Borromean windows of ABCD and its parts, in barrier-ringed wells

Particles move in the three-dimensional continuum at zero total momentum, with H = Σkᵢpᵢ² + gΣxᵢⱼ v(rᵢⱼ), p = −i∇ and v(r) = −exp(−r²) + 0.3 exp(−(r/2)²). Here k = ħ²/2m is 1 for A, 1 for B, 1/5 for C and 1/10 for D, and x is 1 for AB, 0.6 for AC, 0.39 for AD, 0.6 for BC, 0.44 for BD and 0.15 for CD. For ABC, ABD, ACD, BCD and ABCD, numbered as written, bound the critical g above which H has negative spectrum. Which can be bound while none of their parts is?

Bounds are rounded outwards (lower ones down, upper ones up), which can only narrow a proved window. The table's ratios come from the printed bounds, and are also rounded outwards.

Counting nodes at zero energy shows that p² + gv first binds at g₀ ∈ [8.9724, 8.9725]. So a pair binds at g₀(kᵢ + kⱼ)/x, which is in [17.944, 17.945] for AB, [17.944, 17.945] for AC, [25.306, 25.308] for AD, [17.944, 17.945] for BC, [22.431, 22.432] for BD and [17.944, 17.945] for CD.
If the kinetic energy T is at least Σaᵢⱼpᵢⱼ², with each pᵢⱼ conjugate to rᵢⱼ, then H ≥ 0 for g ≤ g₀ min(a/x). The naive shares (kᵢ + kⱼ)/(number of bodies − 1) drop each pair's overall motion, and Hall and Post's (kᵢ + kⱼ)(mᵢ + mⱼ)/Σm do not. Better still, take a simplex with squared edges Dᵢⱼ, put (Dⱼₗ − Dᵢₗ)/2Dᵢⱼ of each spectator's pₗ into pᵢⱼ, match T whenever pᵢ = −pⱼ and the rest vanish, and tune D until a is nearly proportional to x. Shares and their equations are exact rationals, used unrounded, and decimals of a/x are rounded down. In the other direction, a trial state has negative energy above g = ⟨T⟩/⟨−Σxv⟩.

ABC. For AB, AC and BC, the naive a/x = (1, 1, 1) gives 8.972, and Hall and Post's (4/7, 12/7, 12/7) gives only 5.127. Edges D₁₂ = 49, D₁₃ = 37 and D₂₃ = 37 give p₁₂ = (p₁ − p₂)/2, p₁₃ = (p₁ − p₃)/2 − (6/37)p₂ and p₂₃ = (p₂ − p₃)/2 − (6/37)p₁. Matching needs
a₁₂ + 0.4385 a₁₃ + 0.4385 a₂₃ ≈ 2
(1/4) a₁₂ + a₁₃ + 0.1141 a₂₃ ≈ 1.2
(1/4) a₁₂ + 0.1141 a₁₃ + a₂₃ ≈ 1.2
so T ≈ 1.314 p₁₂² + 0.7822 p₁₃² + 0.7822 p₂₃². Now a/x ≥ (1.314, 1.303, 1.303), and nothing binds up to 11.691.

ABD. For AB, AD and BD, the naive a/x = (1, 55/39, 5/4) gives 8.972, and Hall and Post's (1/3, 2.585, 55/24) gives only 2.990. Edges D₁₂ = 51, D₁₃ = 42 and D₂₃ = 40 give p₁₂ = (p₁ − p₂)/2 − (1/51)p₃, p₁₃ = (p₁ − p₃)/2 − (11/84)p₂ and p₂₃ = (p₂ − p₃)/2 − (9/80)p₁. Matching needs
a₁₂ + 0.3981 a₁₃ + 0.3752 a₂₃ ≈ 2
0.2700 a₁₂ + a₁₃ + 0.1502 a₂₃ ≈ 1.1
0.2308 a₁₂ + 0.1362 a₁₃ + a₂₃ ≈ 1.1
so T ≈ 1.513 p₁₂² + 0.5908 p₁₃² + 0.6703 p₂₃². Now a/x ≥ (1.513, 1.514, 1.523), and nothing binds up to 13.575.

ACD. For AC, AD and CD, the naive a/x = (1, 55/39, 1) gives 8.972, and Hall and Post's (3/4, 1.939, 15/8) gives only 6.729. Edges D₁₂ = 110, D₁₃ = 113 and D₂₃ = 56 give p₁₂ = (p₁ − p₂)/2 − (57/220)p₃, p₁₃ = (p₁ − p₃)/2 − (27/113)p₂ and p₂₃ = (p₂ − p₃)/2 + (3/112)p₁. Matching needs
a₁₂ + 0.5460 a₁₃ + 0.2239 a₂₃ ≈ 1.2
0.5762 a₁₂ + a₁₃ + 0.2775 a₂₃ ≈ 1.1
0.0580 a₁₂ + 0.0682 a₁₃ + a₂₃ ≈ 0.3
so T ≈ 0.8520 p₁₂² + 0.5499 p₁₃² + 0.2131 p₂₃². Now a/x ≥ (1.420, 1.410, 1.420), and nothing binds up to 12.651.

BCD. For BC, BD and CD, the naive a/x = (1, 5/4, 1) gives 8.972, and Hall and Post's (3/4, 55/32, 15/8) gives only 6.729. Edges D₁₂ = 52, D₁₃ = 52 and D₂₃ = 27 give p₁₂ = (p₁ − p₂)/2 − (25/104)p₃, p₁₃ = (p₁ − p₃)/2 − (25/104)p₂ and p₂₃ = (p₂ − p₃)/2. Matching needs
a₁₂ + 0.5482 a₁₃ + (1/4) a₂₃ ≈ 1.2
0.5482 a₁₂ + a₁₃ + (1/4) a₂₃ ≈ 1.1
0.0674 a₁₂ + 0.0674 a₁₃ + a₂₃ ≈ 0.3
so T ≈ 0.8205 p₁₂² + 0.5992 p₁₃² + 0.2043 p₂₃². Now a/x ≥ (1.367, 1.361, 1.362), and nothing binds up to 12.211.

ABCD. For AB, AC, AD, BC, BD and CD, the naive a/x = (2/3, 2/3, 0.9401, 2/3, 5/6, 2/3) gives 5.981, and Hall and Post's (4/17, 12/17, 1.825, 12/17, 55/34, 30/17) gives only 2.111. Edges D₁₂ = 114, D₁₃ = 84, D₁₄ = 85, D₂₃ = 82, D₂₄ = 82 and D₃₄ = 44 give p₁₂ = (p₁ − p₂)/2 − (1/114)p₃ − (1/76)p₄, p₁₃ = (p₁ − p₃)/2 − (4/21)p₂ − (41/168)p₄, p₁₄ = (p₁ − p₄)/2 − (16/85)p₂ − (4/17)p₃, p₂₃ = (p₂ − p₃)/2 − (15/82)p₁ − (19/82)p₄, p₂₄ = (p₂ − p₄)/2 − (29/164)p₁ − (19/82)p₃ and p₃₄ = (p₃ − p₄)/2 + (1/88)p₁. Matching needs
a₁₂ + 0.4768 a₁₃ + 0.4737 a₁₄ + 0.4664 a₂₃ + 0.4581 a₂₄ + 0.00013 a₃₄ ≈ 2
0.2588 a₁₂ + a₁₃ + 0.5407 a₁₄ + 0.1005 a₂₃ + 0.0030 a₂₄ + 0.2388 a₃₄ ≈ 1.2
0.2633 a₁₂ + 0.5536 a₁₃ + a₁₄ + 0.0024 a₂₃ + 0.1044 a₂₄ + 0.2615 a₃₄ ≈ 1.1
0.2413 a₁₂ + 0.0958 a₁₃ + 0.0022 a₁₄ + a₂₃ + 0.5354 a₂₄ + (1/4) a₃₄ ≈ 1.2
0.2370 a₁₂ + 0.0029 a₁₃ + 0.0972 a₁₄ + 0.5354 a₂₃ + a₂₄ + (1/4) a₃₄ ≈ 1.1
(1.9×10⁻⁵) a₁₂ + 0.0655 a₁₃ + 0.0701 a₁₄ + 0.0720 a₂₃ + 0.0720 a₂₄ + a₃₄ ≈ 0.3
so T ≈ 1.024 p₁₂² + 0.6196 p₁₃² + 0.3984 p₁₄² + 0.6131 p₂₃² + 0.4498 p₂₄² + 0.1550 p₃₄². Now a/x ≥ (1.023, 1.032, 1.021, 1.021, 1.022, 1.033), and nothing binds up to 9.160.

Sums of correlated Gaussians (their number and time in brackets) give upper bounds. The last column is the critical g relative to the g at which one of the cluster's pairs first binds, so it is at most 1.
cluster | critical g ≥ | ≤, small basis | ≤, large basis | ratio
ABC | 11.691 | 12.367 (8, 0.08 s) | 12.363 (32, 0.6 s) | [0.651, 0.689]
ABD | 13.575 | 14.284 (8, 0.07 s) | 14.278 (32, 0.6 s) | [0.756, 0.796]
ACD | 12.651 | 13.486 (8, 0.08 s) | 13.482 (32, 0.6 s) | [0.704, 0.752]
BCD | 12.211 | 12.976 (8, 0.08 s) | 12.972 (32, 0.6 s) | [0.680, 0.723]
ABCD | 9.160 | 9.898 (10, 0.1 s) | 9.891 (48, 2.1 s) | [0.510, 0.552]
ABC is bound with no bound part for 12.363 < g ≤ 17.944. ABD is bound with no bound part for 14.278 < g ≤ 17.944. ACD is bound with no bound part for 13.482 < g ≤ 17.944. BCD is bound with no bound part for 12.972 < g ≤ 17.944. ABCD is bound with no bound part for 9.891 < g ≤ 11.691.